Branching on symmetry in a 2-RDM bound: 8 electrons in 7 orbitals of the anion [B-]=C=N with its C–N bond stretched to 1.90 Å

The anion CHBN⁻ (SMILES [B-]=C=N), with its C–N bond stretched from 1.33 to 1.90 Å. It lies in the xy plane. Bond lengths in Å: B–C 1.36. We keep 8 electrons in 7 localized ROHF/def2-SVP orbitals of the triplet, and freeze the other 12. Filled in the mean field: 1 = sp(N), 2 = πz(B–C), 3 = σ(C–N). Half filled: 4 = π(B–C), 5 = pz(N). Empty: 6 = σ*(C–N), 7 = πz*(B–C).

H = Σ h_pq E_pq + ½ Σ (pq|rs)(E_pq E_rs − δ_qr E_ps), where E_pq = a_p†a_q + b_p†b_q, and a and b annihilate up and down electrons. Our bounds are for this finite model, defined by these rounded integrals, with h_pq = h_qp, (pq|rs) = (qp|rs) = (rs|pq) and all others zero. Repulsion integrals under 8 were replaced by their mean field. All energies are in millihartree.
h11 = −3375, h22 = −2346, h33 = −3345, h44 = −2372, h55 = −3091, h66 = −2967, h77 = −1684, h13 = −229, h14 = 29, h16 = 116, h25 = −183, h27 = 416, h34 = −19, h36 = 197, h46 = 2, h57 = −133
(11|11) = 757, (11|22) = 225, (11|33) = 463, (11|44) = 224, (11|55) = 613, (11|66) = 457, (11|77) = 183, (22|22) = 443, (22|33) = 343, (22|44) = 419, (22|55) = 245, (22|66) = 388, (22|77) = 399, (33|33) = 582, (33|44) = 348, (33|55) = 485, (33|66) = 565, (33|77) = 283, (44|44) = 479, (44|55) = 237, (44|66) = 399, (44|77) = 382, (55|55) = 656, (55|66) = 468, (55|77) = 200, (66|66) = 602, (66|77) = 323, (77|77) = 445
(13|13) = 35, (15|15) = 90, (16|16) = 39, (23|23) = 17, (24|24) = 20, (25|25) = 22, (26|26) = 18, (27|27) = 96, (34|34) = 14, (35|35) = 28, (36|36) = 176, (37|37) = 11, (46|46) = 20, (47|47) = 10, (56|56) = 21, (57|57) = 8, (67|67) = 15
(11|14) = −45, (11|16) = 17, (11|25) = 69, (11|27) = −38, (11|34) = 9, (11|36) = −158, (11|57) = 39, (22|13) = 10, (22|14) = 15, (22|16) = −24, (22|25) = −37, (22|27) = −69, (22|36) = 93, (33|13) = 41, (33|16) = −40, (33|25) = 34, (33|27) = −87, (33|36) = −41, (33|57) = 28, (44|13) = 9, (44|14) = 19, (44|16) = −24, (44|25) = −34, (44|27) = −67, (44|36) = 104, (55|13) = 19, (55|14) = −29, (55|25) = 74, (55|27) = −40, (55|36) = −154, (55|57) = 41, (66|13) = 28, (66|16) = −35, (66|25) = 19, (66|27) = −107, (66|57) = 31, (77|14) = 13, (77|16) = −19, (77|25) = −42, (77|36) = 82, (77|57) = −13
(12|15) = 14, (13|16) = −34, (13|36) = −13, (14|36) = 21, (15|23) = 10, (15|35) = 23, (15|56) = −16, (16|27) = 9, (23|26) = 14, (23|35) = 10, (23|37) = −11, (23|56) = −8, (23|67) = −13, (25|36) = −43, (26|37) = −12, (26|67) = −14, (27|36) = −41, (27|57) = −20, (34|46) = 16, (35|56) = −23, (36|57) = −9, (37|67) = 11

We want a narrow window on the energy E of the lowest triplet. Does symmetry help more than further positivity conditions? The variational 2-RDM (two-electron reduced density matrix) lower bound, or bootstrap, is a semidefinite program. Its unknowns are the one- and two-body moments (expectation values), and it minimizes ⟨H⟩ under conditions that the true state meets. The moments that it finds, the minimizer, need not be those of any state. They can be taken real, and averaged over spin rotations and the changes of orbitals' signs that leave H unchanged. For an open shell, averaging over rotations makes the program smaller but the bound weaker. We start with the sum rules ⟨N⟩ = 8, ⟨E_pq N⟩ = 8⟨E_pq⟩ and ⟨S²⟩ = 2, and with ⟨O†O⟩ ≥ 0 for every O that removes two electrons (the P condition), adds two (Q) or moves one (G). Our plan from the start is to branch on a symmetry. In the first step we compare that with some cheap conditions, and then we set a target for the gap. At each later step we try further conditions, going on to larger ones, up to a limit, if none gains much. We shortlist them by their results, and from that list keep the cheapest that meets the target, or else the cheapest that gains at least three quarters as much as the best.

For orbital 1, say, α1 = a1†a1, β1 = b1†b1, α1′ = 1 − α1, n1 = E11, m1 = 2 − n1, q1 = n1 − 1, S1 is its spin, and s1 and d1 project on single and double occupation. A configuration lists the number of electrons in each orbital. The upper bound comes from a trial state, here the lowest triplet eigenvector, at −13120.504. Its main configurations, with their weights rounded down, are 2221100 91.6%, 2201120 2.6%, 2021102 1.3%, 2121200 1.0%, 2111210 0.99%, 2211110 0.93%. Numbers are computed in floating point unless they are called proved. Proved bounds are rounded outwards. Unproved energies and gains can be off by 1 in their last digit, as we round them so that they add up. Working uses the printed numbers, an expectation value given without working uses the unrounded moments, and a 0 may be a small number rounded.

Step 1. P, Q and G give −13137.680, which leaves a gap of 17.176. We show a few of the moments, rounded, in units of 10⁻³. We mostly pick ones that differ a lot from the trial state's, or that a test below depends on.
moment | meaning | trial state | minimizer
d6 | σ*(C–N) doubly occupied | 30 | 45
m2 | holes in πz(B–C) | 59 | 143
s4 | π(B–C) singly occupied | 999 | 947
S2·S5 | spin correlation of πz(B–C) and pz(N) | −1 | −40
S4·S6 | spin correlation of π(B–C) and σ*(C–N) | 3 | 22
E63 | an electron from σ(C–N) to σ*(C–N) | 55 | 72
E52E63 | electrons from πz(B–C) to pz(N) and from σ(C–N) to σ*(C–N) | 138 | 236
Against the trial state, the minimizer changes the terms of H that move no electrons by +34.84. Among the others, it saves most on moving an electron from σ(C–N) to σ*(C–N) (−15.57), then two electrons from πz(B–C) and σ(C–N) to pz(N) and σ*(C–N) (−8.38), then an electron from πz(B–C) to pz(N) (−7.35).

To find the numbered tests, we scan thousands of simple inequalities at the minimizer, and pick a few that it breaks, favouring short ones with a large estimated gain.

(1) The spin of π(B–C) can couple to σ*(C–N) only while that holds one electron, and S4·S6 is −¾ in a singlet and ¼ in a triplet. So S4·S6 ≤ ¼ s6.
⟨¼ s6 − S4·S6⟩ = ¼(30) − 22 = −14.5, which is impossible. The trial state gives 4.1.

Erdahl's T2 condition is ⟨O†O + OO†⟩ ≥ 0 for any sum O of products of a creator followed by two annihilators. The three-body terms cancel. T2′ extends T2 by letting each of its two squares add its own single annihilators, on any of the same orbitals, to O. Braces limit O to some orbitals. Three sets in braces give the orbitals for each of O's three factors. Doublet or quartet limits O to that spin. We can ask that a few orbitals have a positive reduced density matrix, with only the electron numbers and spins that the other orbitals can complete. Its higher moments are new unknowns, shared with any other condition on those orbitals.
A condition's cost is its number of Lagrange multipliers: one for an equation or inequality, and r(r + 1)/2 for each spin block with r rows, which makes 3724 for P, Q and G. Its least eigenvalue is that of its matrix at the current minimizer, in the moments' units, with a row for each distinct product of operators. Its gain is the rise in the bound when we add it and solve again. A density matrix has a row for each allowed state. Higher moments are chosen to make the least eigenvalue as large as possible, even where kept conditions share them.
To search for good orbitals for a type of condition, we estimate the gains of many choices, solve with up to three of the most promising, and list the best. Other candidates may just take the orbitals of a numbered test. In all we solve with 12 conditions, and list 5.
condition | cost | least eigenvalue | gain
(1) for every choice of orbitals | 42 | – | 1.201
T2′ on {4}†{3,6}{3,6} | 56 | −25 | 1.882
T2′ on {4,6} | 81 | −16 | 0.396
density matrix of {3,4,6} | 104 | −2.9 | 2.975
quartet T2 on {3,4,5,6} | 300 | −11 | 0.978

Now consider symmetry. Every term of H changes the number of electrons in {2,5,7} by an even amount, so an eigenstate can be taken to have a definite parity there, which is that of the number of singly occupied orbitals.
{2,5,7} is odd in the trial state, which requires four inequalities. The minimizer does worst on 1 − s2 − s5 + s7 ≥ 0, with ⟨1 − s2 − s5 + s7⟩ = 1000 − 94 − 947 + 6 = −35, which shows that it mixes in the other parity.

We can add the density matrix of such a set with both parities, or branch: solve once with only its even states and once with only its odd ones, and take the lower of the two bounds.
orbitals | both parities | even | odd | gain
{2,5,7} | −13136.538 | −13104.678 | −13135.386 | 2.294
As planned, we branch on {2,5,7}, which gains less than the best of the conditions above, even though we put a low cap on their cost. The density matrix with both parities already gives 1.142 of that gain. Adding all of T1 instead, as defined below, would gain 9.413 at a cost of 6958. The even branch is already above the trial state, so only the odd one needs more work, and its gap is 14.882. We set a target of 5. From now on, a density matrix keeps only the states that can occur in that branch.

Step 2.
moment | meaning | trial state | minimizer
d6 | σ*(C–N) doubly occupied | 30 | 47
m2 | holes in πz(B–C) | 59 | 97
S2·S4 | spin correlation of πz(B–C) and π(B–C) | 6 | 21
S4·S5 | spin correlation of π(B–C) and pz(N) | 235 | 201
E63 | an electron from σ(C–N) to σ*(C–N) | 55 | 65

(2) X = α4 + β6 + β7 − α6 − α7 takes integer values, so X(X − 1) ≥ 0.
⟨½X(X − 1)⟩ = ⟨α6 + α7 − α4α6 + α4β6 − α4α7 + α4β7 − α6β6 + α6α7 − β6α7 − α6β7 + β6β7 − α7β7⟩ = 57 + 27 − 33 + 22 − 17 + 8 − 47 + 14 − 18 − 18 + 14 − 22 = −13, which is impossible. The trial state gives 11.3. Mixing in 13/24.3 ≈ 53% of the trial state would repair it, so alone it can close at most that much of the gap.

(3) W = S3·S6 − 2 S4·S6 vanishes unless σ*(C–N) has an unpaired electron. If only orbital 3 has one too, W ≥ −¾, and if only 4 has, W ≥ −½. If both have, W is −¼ in the quartet and ¼ ± ½√7 in the doublets. So, rounding down, W ≥ −(9/8) s6.
⟨(9/8) s6 + S3·S6 − 2 S4·S6⟩ = (9/8)(20) + (−13) − 2(17) = −24.5, which is impossible. The trial state gives 17.2.

(4) The spin of π(B–C) can couple to πz(B–C) only while that holds one electron. So S2·S4 ≤ ¼ s2.
⟨¼ s2 − S2·S4⟩ = ¼(44) − 21 = −10, which is impossible. The trial state gives 1.3.

T1 is like T2, but for products of three annihilators.
We solve with 23 conditions, and list 12. From a long list like this one we also drop some at random, but never the best of all.
condition | cost | least eigenvalue | gain
(2) alone | 1 | – | 0.274
(4) alone | 1 | – | 0.387
(4) for every choice of orbitals | 42 | – | 1.086
doublet T1 on {3,6}{3,6}{3,4,5} | 55 | −24 | 1.953
T1 on {3,6}{3,6}{4,5,6} | 58 | −24 | 1.953
density matrix of {3,4,6} | 104 | −2.5 | 2.136
density matrix of {4,6,7} | 104 | −1.6 | 0.923
(3) for every choice of orbitals | 210 | – | 0.587
quartet T1 on {1,2,3,5,6,7} | 210 | −3.3 | 0.277
T1 on {3,4,5,6} | 220 | −24 | 2.361
T2′ on {3,5,6}†{3,4,6}{3,4,6} | 675 | −31 | 2.623
T1 on {4,6}{3,6,7}{2,3,5,6} | 735 | −24 | 4.551
We keep T1 on {4,6}{3,6,7}{2,3,5,6}, and the gap falls to 10.331.

Step 3. The unit is now 10⁻⁴.
moment | meaning | trial state | minimizer
m2 | holes in πz(B–C) | 586 | 917
m2n6 | holes in πz(B–C) times electrons in σ*(C–N) | 214 | 743
m3n7 | holes in σ(C–N) times electrons in πz*(B–C) | 79 | 404
m3q4 | holes in σ(C–N) times excess electrons in π(B–C) | 6 | −96
E63 | an electron from σ(C–N) to σ*(C–N) | 554 | 640

(5) This tests the amplitude for moving two electrons from πz(B–C) and σ(C–N) to pz(N) and σ*(C–N) with the T1 operators u = a2b3a7, v = a2b2a6, w = a3b3a6 and x = a5b6a7, writing (u,v) for ⟨u†v + vu†⟩.
(u,u) = ⟨α2β3α7 + α2′β3′α7′⟩ = ⟨α7 + α2′β3′ − α2′α7 − β3′α7⟩ = 239 + 153 − 225 − 118 = 49
(v,v) = ⟨α2β2α6 + α2′β2′α6′⟩ = ⟨α6 + α2′β2′ − α2′α6 − β2′α6⟩ = 549 + 218 − 171 − 200 = 396
(w,w) = ⟨α3β3α6 + α3′β3′α6′⟩ = ⟨α6 + α3′β3′ − α3′α6 − β3′α6⟩ = 549 + 305 − 459 − 360 = 35
(x,x) = ⟨α5β6α7 + α5′β6′α7′⟩ = ⟨1 − α5 − β6 − α7 + α5β6 + α5α7 + β6α7⟩ = 10000 − 5207 − 549 − 239 + 358 + 123 + 142 = 4628
(u,v) = ⟨a7†b3†b2a6⟩ = 94
(u,w) = ⟨a2†a7†a6a3⟩ = 2
(u,x) = ⟨a5†b6†b3a2⟩ = 547
(v,w) = ⟨a3†b3†b2a2⟩ = 92
(v,x) = 0
(w,x) = 0
For O = 7u − 2v + 2w − x, (O,O) = 49(49) + 4(396) + 4(35) + 4628 − 28(94) + 28(2) − 14(547) − 8(92) + 4(0) − 4(0) = −2217, which is impossible. The trial state gives 1760.

(6) An orbital that is empty or doubly occupied acts as a spin ½ (Anderson's pseudospin), which adding a pair flips. W = ¼[(n3 − 1)(n4 − 1) + (E34² + E43²)] is a product of the pseudospins of σ(C–N) and π(B–C). It is ¼ or −¾ if neither is singly occupied, and otherwise 0. So W ≤ ¼(1 − s4).
⟨¼(1 − s4) − W⟩ = ⟨¼ − ¼ q4 − ¼ s4 + ¼ m3q4 − ½ E43²⟩ = 2500 − ¼(75) − ¼(9901) + ¼(−96) − ½(28) = −32, which is impossible. The trial state gives 1.5.

We solve with 24 conditions, and list 12.
condition | cost | least eigenvalue | gain
(6) alone | 1 | – | 0.057
(5) with any coefficients | 10 | −41 | 0.173
(6) for every choice of orbitals | 42 | – | 0.057
T2 on {6,7}†{2,3}{6,7} | 172 | −65 | 0.293
quartet T1 | 630 | −19 | 0.097
T2′ on {6,7}†{6,7}{1,2,3} | 673 | −95 | 0.396
T2′ on {3,5,6}†{3,4,6}{3,4,6} | 675 | −54 | 0.270
doublet T1 on {2,5,6}{2,3,6,7}{3,5,6,7} | 741 | −81 | 1.371
T1 on {2,3,5,6,7} | 875 | −83 | 1.427
T1 on {2,3,6}{2,5,6}{1,3,5,6,7} | 1312 | −86 | 1.810
density matrices of {2,3,6,7} and {3,4,5,6} | 1730 | −2.4 | 3.311
T2′ on {2,5,6,7}†{2,3}{2,3,6,7} | 1921 | −95 | 0.809
The last addition has cut the gain of T2′ on {3,5,6}†{3,4,6}{3,4,6} from 2.623 to 0.270. We keep the density matrices of {2,3,6,7} and {3,4,5,6}, and the gap falls to 7.020.

Step 4.
moment | meaning | trial state | minimizer
m2 | holes in πz(B–C) | 586 | 872
s5 | pz(N) singly occupied | 9768 | 9568
m3n6 | holes in σ(C–N) times electrons in σ*(C–N) | 1372 | 1542
E31 | an electron from sp(N) to σ(C–N) | 147 | 263
E63 | an electron from σ(C–N) to σ*(C–N) | 554 | 636
Against the trial state, the minimizer changes the terms of H that move no electrons by +17.55. Among the others, it saves most on moving an electron from σ(C–N) to σ*(C–N) (−6.09), then two electrons from πz(B–C) and σ(C–N) to pz(N) and σ*(C–N) (−4.94), then an electron from sp(N) to σ(C–N) (−2.94).

(7) This tests the amplitude for moving a pair from σ(C–N) to σ*(C–N) with the T1 operators u = a3a6b6, v = a1a6b6, w = a1a3b3 and x = a1b1a3.
(u,u) = ⟨α3α6β6 + α3′α6′β6′⟩ = ⟨α3′ − α3′α6 − α3′β6 + α6β6⟩ = 25
(v,v) = ⟨α1α6β6 + α1′α6′β6′⟩ = ⟨α1′ − α1′α6 − α1′β6 + α6β6⟩ = 310
(w,w) = ⟨α1α3β3 + α1′α3′β3′⟩ = ⟨1 − α1′ − α3′ − β3′ + α1′α3′ + α1′β3′ + α3′β3′⟩ = 9289
(x,x) = ⟨α1β1α3 + α1′β1′α3′⟩ = ⟨1 − α1′ − β1′ − α3′ + α1′β1′ + α1′α3′ + β1′α3′⟩ = 9397
(u,v) = ⟨−a3†a1 + a3†a1α6 + a3†a1β6⟩ = 22
(u,w) = ⟨−a6†b6†b3a1⟩ = −213
(u,x) = ⟨a6†b6†b1a1⟩ = −439
(v,w) = ⟨a6†b6†b3a3⟩ = −1604
(v,x) = ⟨−a6†b6†b1a3⟩ = −213
(w,x) = ⟨−b3†b1 + b3†b1α1′ + b3†b1α3′⟩ = −81
For O = 16u + 9v + 2w + x, (O,O) = 256(25) + 81(310) + 4(9289) + 9397 + 288(22) + 64(−213) + 32(−439) + 36(−1604) + 18(−213) + 4(−81) = −5183, which is impossible. The trial state gives 4372. So alone it can close at most 5183/9555 ≈ 54% of the gap.

We solve with 27 conditions, and list 12.
condition | cost | least eigenvalue | gain
(7) alone | 1 | – | 0.053
T1 on {1,3,6} | 37 | −16 | 0.062
density matrices of {1,2,3}, {1,2,4}, {1,3,6} and {4,5,7} | 416 | −1.8 | 0.354
T1 on {2,3,6}{2,5,6}{1,3,5,6,7} | 1312 | −27 | 0.237
T2′ on {1,2,3,5,6}†{5,6}{3,5,6} | 1395 | −28 | 0.208
T1 on {1,2,6}{1,3,5,7}{2,3,5,6} | 1786 | −33 | 0.405
T1 on {1,2,3,5,6,7} | 2695 | −45 | 0.864
T2 on {2,3,5,7}†{1,4,7}{3,4,5,7} | 3906 | −26 | 0.044
all of T1 | 6958 | −79 | 1.405
T2′ on {2,3,4,5,6,7}†{1,6}{1,2,3,4,5,6} | 10530 | −47 | 1.051
T2 on {2,3,4,5,6,7}†{3,4,5,6,7}{2,3,4,5,6,7} | 26250 | −87 | 1.090
T2′ on {1,2,3,4,5,6,7}†{2,3,5,6}{4,5,6,7} | 26341 | −127 | 3.385
We keep T2′ on {1,2,3,4,5,6,7}†{2,3,5,6}{4,5,6,7}, and the gap falls to 3.635.

That meets the target. Without branching, the same additions and the density matrix of {2,5,7} with both parities would leave 3.825. For comparison, the odd branch would leave 6.599 with all of T1 at a cost of 6958, or 1.437 with all of T2′ at a cost of 74781.

For the member of the multiplet with Sz = S, which S₊ annihilates, instead of the average over rotations, P, Q and G alone would cost 10675 and leave an energy gap of 6.392.

For the conditions that we kept, the Lagrange multipliers write H as a constant plus terms with nonnegative expectation values (a sum-of-squares certificate, too long to print). Rounding them and the trial state, checking in exact arithmetic and rounding the result outwards proves that the even branch is at least −13104.679, and that −13124.139 ≤ E ≤ −13120.504.
Evaluating the certificate in the trial state shows where the remaining gap is, rounded so as to add up: 0.025 in P, 0.471 in Q, 1.040 in G, 0.086 in the density matrix of {2,5,7}, 0.183 in T1 on {4,6}{3,6,7}{2,3,5,6}, 0.389 in the density matrices of {2,3,6,7} and {3,4,5,6} and 1.441 in T2′ on {1,2,3,4,5,6,7}†{2,3,5,6}{4,5,6,7}.